Adding strictly correlated dipoles to 9 sites of a square lattice

A finite lattice model has any number of dipoles, at most one per site. The sites are A (0,0), B (0,1), C (4,0), D (5,0), E (6,0), F (4,1), G (5,1), H (4,2), J (5,2):

  A       C D E
  B       F G
          H J

The dipolar pair energy 400/r³ is rounded to w = 400, 141, 50, 36, 18, 6, 6, 4, 3, 3, 3, 2, 2 at squared distances r² = 1, 2, 4, 5, 8, 16, 17, 20, 25, 26, 29, 36, 37. For 0 ≤ x ≤ 0.7 the mean occupations are ρ = A x, B x, C 0.3 + x, D 0.7, E 0.8, F 0.6, G 0.7, H 0.6, J 0.7. A plan is a mixture of configurations (lists of occupied sites) with these means, and V(x) is the least mean repulsion of any plan.

The pair energies are
    B C   D   E   F   G   H   J
A 400 6   3   2   6   3   4   3
B     6   3   2   6   3   6   3
C       400  50 400 141  50  36
D           400 141 400  36  50
E                36 141  18  36
F                   400 400 141
G                       141 400
H                           400

Lower bounds. For a potential u on the sites, let c be the least of repulsion minus summed u over the 512 configurations. Averaging over a plan gives V(x) ≥ c + Σ u_i ρ_i(x), a line of slope u_A + u_B + u_C. Each u below is optimal at the stated x, and a configuration that attains c is in brackets.
1. At x = 0, u = (12, 14, 631, 1226, 599, 977, 1327, 854, 872) has c = 1148 − 4018 = −2870 (ADEGH) and Σuρ = 4164.6 + 657x, so V ≥ 1294.6 + 657x.
2. At x = 0.7, u = (420, 421, 943, 1275, 632, 1279, 1366, 909, 911) has c = 2130 − 5881 = −3751 (ABCDEFJ) and Σuρ = 4587.7 + 1784x, so V ≥ 836.7 + 1784x.
3. Lines 1 and 2 cross at x ≈ 0.41, where u = (18, 20, 895, 1252, 611, 1231, 1343, 863, 888) has c = 1795 − 4982 = −3187 (ACDEGH) and Σuρ = 4451.8 + 933x, so V ≥ 1264.8 + 933x.
4. Lines 1 and 3 cross at x ≈ 0.11, where u = (14, 14, 886, 1246, 609, 1222, 1337, 854, 882) has c = 818 − 3973 = −3155 (ADEFJ) and Σuρ = 4424.1 + 914x, so V ≥ 1269.1 + 914x.
5. Lines 2 and 3 cross at x ≈ 0.50, where u = (416, 418, 920, 1253, 611, 1256, 1344, 888, 889) has c = 1602 − 5239 = −3637 (ABCDGH) and Σuρ = 4491.4 + 1754x, so V ≥ 854.4 + 1754x.
6. Lines 1 and 4 cross at x ≈ 0.10, where u = (14, 14, 633, 1226, 599, 979, 1327, 854, 872) has c = 818 − 3690 = −2872 (ADEFJ) and Σuρ = 4166.4 + 661x, so V ≥ 1294.4 + 661x.
7. Lines 3 and 4 cross at x ≈ 0.23, where u = (18, 18, 890, 1249, 611, 1226, 1340, 858, 885) has c = 1795 − 4966 = −3171 (ACDEGH) and Σuρ = 4438 + 926x, so V ≥ 1267 + 926x.
8. Lines 3 and 5 cross at x ≈ 0.50, where u = (19, 21, 896, 1253, 611, 1232, 1344, 864, 889) has c = 1795 − 4987 = −3192 (ACDEGH) and Σuρ = 4455.4 + 936x, so V ≥ 1263.4 + 936x.
9. Lines 2 and 5 cross at x = 0.59, where u = (418, 420, 922, 1255, 613, 1258, 1346, 890, 891) has c = 2215 − 5864 = −3649 (ABCDEGH) and Σuρ = 4500.2 + 1760x, so V ≥ 851.2 + 1760x.
10. Lines 4 and 7 cross at x ≈ 0.18, where u = (16, 16, 888, 1247, 609, 1224, 1338, 856, 883) has c = 1184 − 4345 = −3161 (ACDGH) and Σuρ = 4429.2 + 920x, so V ≥ 1268.2 + 920x.
11. Lines 3 and 7 cross at x ≈ 0.31, where u = (18, 20, 892, 1249, 611, 1228, 1340, 860, 885) has c = 1795 − 4970 = −3175 (ACDEGH) and Σuρ = 4441 + 930x, so V ≥ 1266 + 930x.
12. Lines 2 and 9 cross at x ≈ 0.60, where u = (420, 420, 942, 1275, 633, 1278, 1366, 908, 911) has c = 2130 − 5879 = −3749 (ABCDEFJ) and Σuρ = 4587 + 1782x, so V ≥ 838 + 1782x.
13. Lines 4 and 10 cross at x = 0.15, where u = (15, 15, 887, 1247, 609, 1223, 1338, 855, 883) has c = 818 − 3977 = −3159 (ADEFJ) and Σuρ = 4427.7 + 917x, so V ≥ 1268.7 + 917x.

Upper bounds. At both ends, and wherever the highest line changes, a plan attains it:
x = 0: 0.2 CEGHJ + 0.2 DEFJ + 0.2 DFGJ + 0.1 CEGH + 0.1 DEFGH + 0.1 DEFHJ + 0.1 DEGH costs 0.2·1413 + 0.2·804 + 0.2·1532 + 0.1·541 + 0.1·2113 + 0.1·1658 + 0.1·1136 = 1294.6.
Lines 1 and 6, x = 0.2/4 = 0.05: 0.25 CEGHJ + 0.2 DEFJ + 0.15 DEFGH + 0.15 DFGJ + 0.05 ADEGH + 0.05 BDEFJ + 0.05 CDGH + 0.05 CEGH + 0.05 DEFHJ costs 0.25·1413 + 0.2·804 + 0.15·2113 + 0.15·1532 + 0.05·1148 + 0.05·818 + 0.05·1168 + 0.05·541 + 0.05·1658 = 1327.45.
Lines 6 and 4, x = 25.3/253 = 0.1: 0.3 CEGHJ + 0.2 DEFGH + 0.1 ADEFJ + 0.1 BDEFJ + 0.1 CDGH + 0.1 DEFJ + 0.1 DFGJ costs 0.3·1413 + 0.2·2113 + 0.1·818 + 0.1·818 + 0.1·1168 + 0.1·804 + 0.1·1532 = 1360.5.
Lines 4 and 13, x = 0.4/3 = 2/15: 4/15 CEGHJ + 1/6 DEFGH + 2/15 ADEFJ + 2/15 BDEFJ + 0.1 CDGH + 0.1 DFGJ + 1/30 CDEGH + 1/30 CEFGJ + 1/30 DEFHJ costs (4/15)·1413 + (1/6)·2113 + (2/15)·818 + (2/15)·818 + 0.1·1168 + 0.1·1532 + (1/30)·1777 + (1/30)·1781 + (1/30)·1658 = 41729/30.
Lines 13 and 10, x = 0.5/3 = 1/6: 7/30 CEGHJ + 1/6 BDEFJ + 2/15 DEFGH + 0.1 ADFGJ + 0.1 CDGH + 1/15 ADEFJ + 1/15 CDEGH + 1/15 CEFGJ + 1/15 DEFHJ costs (7/30)·1413 + (1/6)·818 + (2/15)·2113 + 0.1·1547 + 0.1·1168 + (1/15)·818 + (1/15)·1777 + (1/15)·1781 + (1/15)·1658 = 21323/15.
Lines 10 and 7, x = 1.2/6 = 0.2: 0.2 BDEFJ + 0.2 CEGHJ + 0.1 ACDGH + 0.1 ADFGJ + 0.1 CDEGH + 0.1 CEFGJ + 0.1 DEFGH + 0.1 DEFHJ costs 0.2·818 + 0.2·1413 + 0.1·1184 + 0.1·1547 + 0.1·1777 + 0.1·1781 + 0.1·2113 + 0.1·1658 = 1452.2.
Lines 7 and 11, x = 1/4 = 0.25: 0.15 ACEGHJ + 0.15 BDEFJ + 0.15 CDEGH + 0.15 CEFGJ + 0.15 DEFHJ + 0.1 ACDGH + 0.1 BDFGJ + 0.05 DEFGH costs 0.15·1431 + 0.15·818 + 0.15·1777 + 0.15·1781 + 0.15·1658 + 0.1·1184 + 0.1·1547 + 0.05·2113 = 1498.5.
Lines 11 and 3, x = 1.2/3 = 0.4: 0.2 ACDEGH + 0.2 BDEFHJ + 0.2 CEFGJ + 0.1 ACDGH + 0.1 ACEGHJ + 0.1 BCDEFJ + 0.1 BDFGJ costs 0.2·1795 + 0.2·1678 + 0.2·1781 + 0.1·1184 + 0.1·1431 + 0.1·1710 + 0.1·1547 = 1638.
Lines 3 and 8, x = 1.4/3 = 7/15: 4/15 BCEFGJ + 0.2 ACDEGH + 2/15 ADEFHJ + 0.1 ACDGH + 0.1 BCDEFJ + 1/15 BDEFHJ + 1/15 CDGHJ + 1/30 ACEGHJ + 1/30 BDFGJ costs (4/15)·1801 + 0.2·1795 + (2/15)·1676 + 0.1·1184 + 0.1·1710 + (1/15)·1678 + (1/15)·2054 + (1/30)·1431 + (1/30)·1547 = 1700.2.
Lines 8 and 5, x = 409/818 = 0.5: 0.3 BCEFGJ + 0.2 ACDEGH + 0.2 ADEFHJ + 0.1 ACDGH + 0.1 BCDEFJ + 0.1 BCDGHJ costs 0.3·1801 + 0.2·1795 + 0.2·1676 + 0.1·1184 + 0.1·1710 + 0.1·2075 = 1731.4.
Lines 5 and 9, x = 3.2/6 = 8/15: 4/15 BCEFGJ + 0.2 ACDEGH + 1/6 ADEFHJ + 2/15 BCDEFJ + 1/15 ABCDGH + 1/15 ACDGHJ + 1/15 BCDGHJ + 1/30 ACEFGH costs (4/15)·1801 + 0.2·1795 + (1/6)·1676 + (2/15)·1710 + (1/15)·1602 + (1/15)·2073 + (1/15)·2075 + (1/30)·1798 = 26848/15.
Lines 9 and 12, x = 13.2/22 = 0.6: 0.3 BCDEFJ + 0.2 ACDGHJ + 0.1 ABCEGHJ + 0.1 ABDEFGH + 0.1 ACDEGH + 0.1 ACEFGH + 0.1 BCEFGJ costs 0.3·1710 + 0.2·2073 + 0.1·1851 + 0.1·2551 + 0.1·1795 + 0.1·1798 + 0.1·1801 = 1907.2.
Lines 12 and 2, x = 1.3/2 = 0.65: 0.2 ACDGHJ + 0.2 BCDEFJ + 0.15 ABCDEGH + 0.15 BCEFGJ + 0.1 ACEFGH + 0.05 ABCDEFJ + 0.05 ABCEGHJ + 0.05 ABDEFGH + 0.05 ACDEFHJ costs 0.2·2073 + 0.2·1710 + 0.15·2215 + 0.15·1801 + 0.1·1798 + 0.05·2130 + 0.05·1851 + 0.05·2551 + 0.05·2618 = 1996.3.
x = 0.7: 0.2 ABCDEGH + 0.2 BCEFGJ + 0.1 ABCDEFJ + 0.1 ABCDGHJ + 0.1 ACDEFHJ + 0.1 ACDGHJ + 0.1 ACEFGH + 0.1 BCDEFJ costs 0.2·2215 + 0.2·1801 + 0.1·2130 + 0.1·2494 + 0.1·2618 + 0.1·2073 + 0.1·1798 + 0.1·1710 = 2085.5.
Mixing neighbouring plans attains it in between, so V is exact throughout. Its greatest sag below its end-to-end chord is 128.13, and relative to that the largest gap was 64% with 2 lines, 2.0% with 3 or 4, 0.48% with 5 or 6, 0.27% with 7 or 8, 0.20% with 9 or 10, 0.072% with 11 and 0.039% with 12.

At a kink two potentials are optimal, so their difference stops a combination of counts n from fluctuating:
x | slope | in every optimal plan
0.05 | 657 → 661 | n(ACF) = 1
0.1 | 661 → 914 | 253n(C) + 243n(F) + 20n(D) + 10n(EGJ) = 283, and also n(CF) = 1
2/15 | 914 → 917 | n(ABCDFGHJ) = 4
1/6 | 917 → 920 | n(ABCFH) = 2
0.2 | 920 → 926 | n(ABCDEFGHJ) = 5
0.25 | 926 → 930 | n(BCFH) = 2
0.4 | 930 → 933 | n(CDFGHJ) = 4
7/15 | 933 → 936 | n(ABCDFGHJ) = 5
0.5 | 936 → 1754 | 397n(AB) + 24n(CFH) = 445
8/15 | 1754 → 1760 | n(ABCDEFGHJ) = 6
0.6 | 1760 → 1782 | 10n(CDEFGJ) + 9n(H) + n(A) = 50, and also n(ACDEFGJ) = 5
0.65 | 1782 → 1784 | n(BCFH) − n(E) = 2
For any bias b between 936 and 1754, V(x) − bx is least at x = 0.5. Of the slope's overall rise of 1127, the kinks where the total number is sharp carry 6 at x = 0.2 (five dipoles) and 6 at x = 8/15 (six dipoles).